A particle in a polyomino of 19 squares

· A · B ·
C D E F G
H I J K L
M N O P Q
R · S · ·

A to S are unit squares. Bound the lowest eigenvalue λ of the continuum −∇² in the lettered region, with ψ = 0 on its walls. Where is the coarse lower bound's slack?

Bounds are rounded outwards (lower ones down, upper ones up). Gaps come from the printed bounds.

Enlarging the region lowers λ, so the enclosing 5×5 box gives λ ≥ π²(1/25 + 1/25) ≥ 0.7895. Rounding it into a disc of the same area 19 also lowers it (Faber–Krahn), so λ ≥ 2.4048²π/19 ≥ 0.9562. Along a wall-to-wall chord of length ℓ, the kinetic energy is at least π²/ℓ² per unit probability. Summed over the axis-parallel chords through a point, 1/ℓ² is 1/25 + 1/16 = 41/400 in C, D, E, F, H, I, J, K, M, N, O and P; 1/25 + 1/9 = 34/225 in G, L and Q; 1/16 + 1 = 17/16 in A, B, R and S. So λ ≥ 41π²/400 ≥ 1.011.

The inscribed 5×3 rectangle CDEFGHIJKLMNOPQ gives λ ≤ 34π²/225 ≤ 1.492. A better trial state mixes the normalized ground states of four rectangles, each extended by zero: u₁ on CDEFGHIJKLMNOPQ (5×3, level 1.492), u₂ on ADIN (1×4, level 10.49), u₃ on BFKP (1×4, level 10.49) and u₄ on EJOS (1×4, level 10.49). Where they overlap, (∫uᵢuⱼ, ∫∇uᵢ·∇uⱼ) is (0.406, 0.412) for u₁u₂ and u₁u₃; (0.502, 0.509) for u₁u₄. These are rounded to the safe side, and ψ = 100u₁ + 2u₂ + 2u₃ + 3u₄ has ∫ψ² ≥ 10643 and ∫|∇ψ|² ≤ 15733.33, so λ ≤ 1.479.

Hersch's method gives each shared edge its own number p, and adds p∫ψ² over that edge to the energy on one side and −p∫ψ² on the other, which changes nothing in total. Each square then separates into intervals with these Robin coefficients at their ends (∞ at walls), and λ is at least the lowest square's level. The table gives each interval's two coefficients and its ground state, with rounded constants and coordinates measured within the square, and adds up the exact levels, each rounded down.

square | x ends: ground state | y ends: ground state | level ≥
A | (∞, ∞): sin(πx) | (−2.94, ∞): sinh(2.92(1−y)) | 9.869 − 8.545 = 1.324
B | (∞, ∞): sin(πx) | (−2.94, ∞): sinh(2.92(1−y)) | 9.869 − 8.545 = 1.324
C | (∞, −1.06): sinh(0.427x) | (−0.43, ∞): sin(1.24(1−y)) | −0.183 + 1.527 = 1.344
D | (1.06, 0.04): cos(0.907x − 0.86) | (−0.51, 2.94): sin(0.711(1−y) + 0.24) | 0.822 + 0.506 = 1.328
E | (−0.04, −0.02): cosh(0.246(1−x) − 0.082) | (−0.49, ∞): sin(1.18(1−y)) | −0.061 + 1.382 = 1.321
F | (0.02, 1.07): cos(0.896x − 0.022) | (−0.5, 2.94): sin(0.725(1−y) + 0.24) | 0.802 + 0.526 = 1.328
G | (−1.07, ∞): sinh(0.461(1−x)) | (−0.42, ∞): sin(1.25(1−y)) | −0.213 + 1.551 = 1.338
H | (∞, −0.86): sin(0.639x) | (0.57, 0.43): cos(0.958y − 0.54) | 0.408 + 0.918 = 1.326
I | (0.86, −0.2): cos(0.631x − 0.94) | (0.49, 0.51): cos(0.960y − 0.47) | 0.398 + 0.921 = 1.319
J | (0.2, 0.22): cos(0.637x − 0.30) | (0.51, 0.49): cos(0.960y − 0.49) | 0.405 + 0.921 = 1.326
K | (−0.22, 0.87): cos(0.613x + 0.34) | (0.53, 0.5): cos(0.973y − 0.50) | 0.375 + 0.947 = 1.322
L | (−0.87, ∞): sin(0.616(1−x)) | (0.63, 0.42): cos(0.978y − 0.57) | 0.380 + 0.956 = 1.336
M | (∞, −0.66): sin(0.976x) | (2.94, −0.57): sin(0.619y + 0.21) | 0.953 + 0.383 = 1.336
N | (0.66, −0.43): sinh(0.224x + 0.35) | (∞, −0.49): sin(1.18y) | −0.050 + 1.382 = 1.332
O | (0.43, 0.45): cos(0.905x − 0.44) | (2.94, −0.51): sin(0.711y + 0.24) | 0.819 + 0.506 = 1.325
P | (−0.45, 0.9): sin(0.198(1−x) + 0.22) | (∞, −0.53): sin(1.13y) | 0.039 + 1.284 = 1.323
Q | (−0.9, ∞): sin(0.542(1−x)) | (∞, −0.63): sin(1.02y) | 0.294 + 1.031 = 1.325
R | (∞, ∞): sin(πx) | (∞, −2.94): sinh(2.92y) | 9.869 − 8.545 = 1.324
S | (∞, ∞): sin(πx) | (∞, −2.94): sinh(2.92y) | 9.869 − 8.545 = 1.324

Hence λ ≥ 1.319, set by I. Subdividing tightens this. Each row below uses the optimal p on its grid for the lower bound, and Rayleigh–Ritz with piecewise biquadratic functions for the upper one. Graded parts grow as 1:3:5:… from both ends.

parts per side | numbers p | functions | lower | upper | gap/upper | time
1 | 26 | 53 | 1.325 | 1.393 | 4.9% | 8 ms
2 equal | 128 | 257 | 1.340 | 1.385 | 3.2% | 20 ms
4 equal | 560 | 1121 | 1.358 | 1.381 | 1.7% | 50 ms
8 equal | 2336 | 4673 | 1.3689 | 1.3787 | 0.71% | 0.2 s
8 graded | 2336 | 4673 | 1.3733 | 1.3778 | 0.33% | 0.2 s
16 graded | 9536 | 19073 | 1.3763 | 1.3777 | 0.10% | 1.2 s

The certificate's 1.319 closes 84% of the gap between the chords' 1.011 and the upper bound 1.3777.

With undivided squares, the best p makes all 19 levels equal, and their Lagrange multipliers act as probabilities. On the best trial state the 19 inequalities have a total slack of 1.3777 − 1.325 ≈ 0.053. The shares, uncertified, are:

square | multiplier | trial probability | slack
J | 21.9% | 22.5% | 0.3%
I | 14.8% | 15.1% | 0.3%
K | 14.2% | 14.7% | 0.2%
O | 9.2% | 8.7% | 31.0%
E | 7.7% | 7.6% | 4.2%
D | 6.2% | 5.8% | 21.4%
F | 6.1% | 5.8% | 21.2%
N | 5.1% | 5.1% | 3.1%
P | 4.8% | 4.9% | 3.0%
H | 2.8% | 2.9% | 0.1%
L | 2.6% | 2.7% | 0.2%
M | 1.1% | 1.0% | 4.9%
C | 1.1% | 1.0% | 1.2%
G | 1.0% | 1.0% | 1.2%
Q | 0.8% | 0.9% | <0.1%
S | 0.2% | 0.1% | 2.9%
A, B (each) | 0.2% | 0.1% | 2.1%
R | <0.1% | <0.1% | 0.6%